Lowest level of an undecomino with attractive walls

· A · · ·
· B C · ·
· D E F G
H I J K ·

In the union of these 11 unit squares, a particle has the energy ∫|∇ψ|² + ∮αψ², so that ∂ψ/∂n + αψ = 0 on the boundary. Here α = −2 on every wall. Bound the lowest eigenvalue λ, in the continuum. Where is the coarse lower bound's slack?

Bounds are rounded outwards (lower ones down, upper ones up). Gaps come from the printed bounds.

A constant ψ gives λ ≤ (−2×18)/11 = −36/11. Along a straight run of squares, the energy per unit probability is at least the lowest level of an interval with the same length and end coefficients.

direction | runs | length | α at the ends | level ≥
along x | A | 1 | −2, −2 | −5.757
along x | BC | 2 | −2, −2 | −4.266
along x | DEFG, HIJK | 4 | −2, −2 | −4.006
along y | ABDI | 4 | −2, −2 | −4.006
along y | CEJ | 3 | −2, −2 | −4.039
along y | FK | 2 | −2, −2 | −4.266
along y | G, H | 1 | −2, −2 | −5.757

No square's two runs are cheaper than A's, so slicing gives λ ≥ −9.763.

From above, try a piecewise bilinear ψ with these corner values:

 · 20 20  ·  ·  ·
 ·  3  1  1  ·  ·
 ·  0  0  0  2 13
 3  0  0  0  1 13
 3  0  0  0  1  ·

Summed over A to K, ∫|∇ψ|² = (1954 + 34 + 6 + 0 + 0 + 16 + 796 + 54 + 0 + 0 + 6)/6 = 1433/3 and ∫ψ² = (5332 + 52 + 12 + 0 + 0 + 28 + 2290 + 108 + 0 + 0 + 12)/36 = 3917/18. The integral of ψ² is 1015 where α = −2. So λ ≤ −27942/3917 ≤ −7.133.

Hersch's method gives each shared edge its own number p, and adds p∫ψ² over that edge to the energy on one side and −p∫ψ² on the other, which changes nothing in total. Each square then separates into intervals with these Robin coefficients at their ends (α at walls), and λ is at least the lowest square's level. The table gives each interval's two coefficients and its ground state, with rounded constants and coordinates measured within the square, and adds up the exact levels, each rounded down.

square | x ends: ground state | y ends: ground state | level ≥
A | (−2, −2): cosh(2.40x − 1.2) | (2.3, −2): sinh(1.99y + 1.3) | −5.757 − 3.980 = −9.737
B | (−2, 1.9): cosh(2.00(1−x) + 1.8) | (2.1, −2.3): cosh(2.30y + 1.5) | −4.008 − 5.300 = −9.308
C | (−1.9, −2): cosh(2.36x − 1.1) | (1.7, −2): cosh(2.01y + 1.2) | −5.570 − 4.024 = −9.594
D | (−2, 1.9): cosh(2.00(1−x) + 1.8) | (−1.8, −2.1): cosh(2.38y − 0.99) | −4.008 − 5.656 = −9.664
E | (−1.9, −2.2): cosh(2.46x − 1.0) | (−0.5, −1.7): cosh(1.85y − 0.28) | −6.065 − 3.431 = −9.496
F | (2.2, −2.3): cosh(2.30x + 1.9) | (1.8, −2): cosh(2.00y + 1.5) | −5.295 − 4.016 = −9.311
G | (2.3, −2): sinh(1.99x + 1.3) | (−2, −2): cosh(2.40y − 1.2) | −3.980 − 5.757 = −9.737
H | (−2, 2.3): sinh(1.99(1−x) + 1.3) | (−2, −2): cosh(2.40y − 1.2) | −3.980 − 5.757 = −9.737
I | (−2.3, 2.3): exp(−2.3x) | (−2, 1.8): cosh(2.00(1−y) + 1.5) | −5.290 − 4.016 = −9.306
J | (−2.3, −0.3): cosh(2.35(1−x) − 0.13) | (−2, 0.5): cosh(2.04(1−y) + 0.25) | −5.543 − 4.168 = −9.711
K | (0.3, −2): cosh(2.05x + 0.15) | (−2, −1.8): cosh(2.32(1−y) − 1.0) | −4.203 − 5.406 = −9.609

Hence λ ≥ −9.737, set by A, G and H. Subdividing tightens this. Each row below uses the optimal p on its grid for the lower bound, and Rayleigh–Ritz with piecewise biquadratic functions for the upper one. Graded parts grow as 1:3:5:… from both ends.

parts per side | numbers p | functions | lower | upper | gap/(−upper) | time
1 | 13 | 63 | −9.731 | −9.621 | 1.1% | 9 ms
2 equal | 70 | 213 | −9.713 | −9.690 | 0.24% | 20 ms
4 graded | 316 | 777 | −9.7060 | −9.7012 | 0.049% | 40 ms
8 graded | 1336 | 2961 | −9.70409 | −9.70317 | 0.0095% | 0.2 s
16 graded | 5488 | 11553 | −9.70355 | −9.70333 | 0.0023% | 0.7 s

With undivided squares, the best p makes all 11 levels equal, and their Lagrange multipliers act as probabilities. On the best trial state the 11 inequalities have a total slack of −9.70333 − (−9.731) ≈ 0.028. The shares, uncertified, are:

square | multiplier | trial probability | slack
A | 69.7% | 76.3% | 30.2%
G | 5.4% | 15.1% | 6.0%
H | 23.5% | 7.3% | 2.9%
B | 0.9% | 0.8% | 43.1%
C | 0.1% | 0.2% | 4.0%
F | 0.1% | 0.2% | 8.3%
I | 0.3% | 0.1% | 3.9%
K | <0.1% | <0.1% | 1.0%
the other three together | <0.1% | <0.1% | 0.6%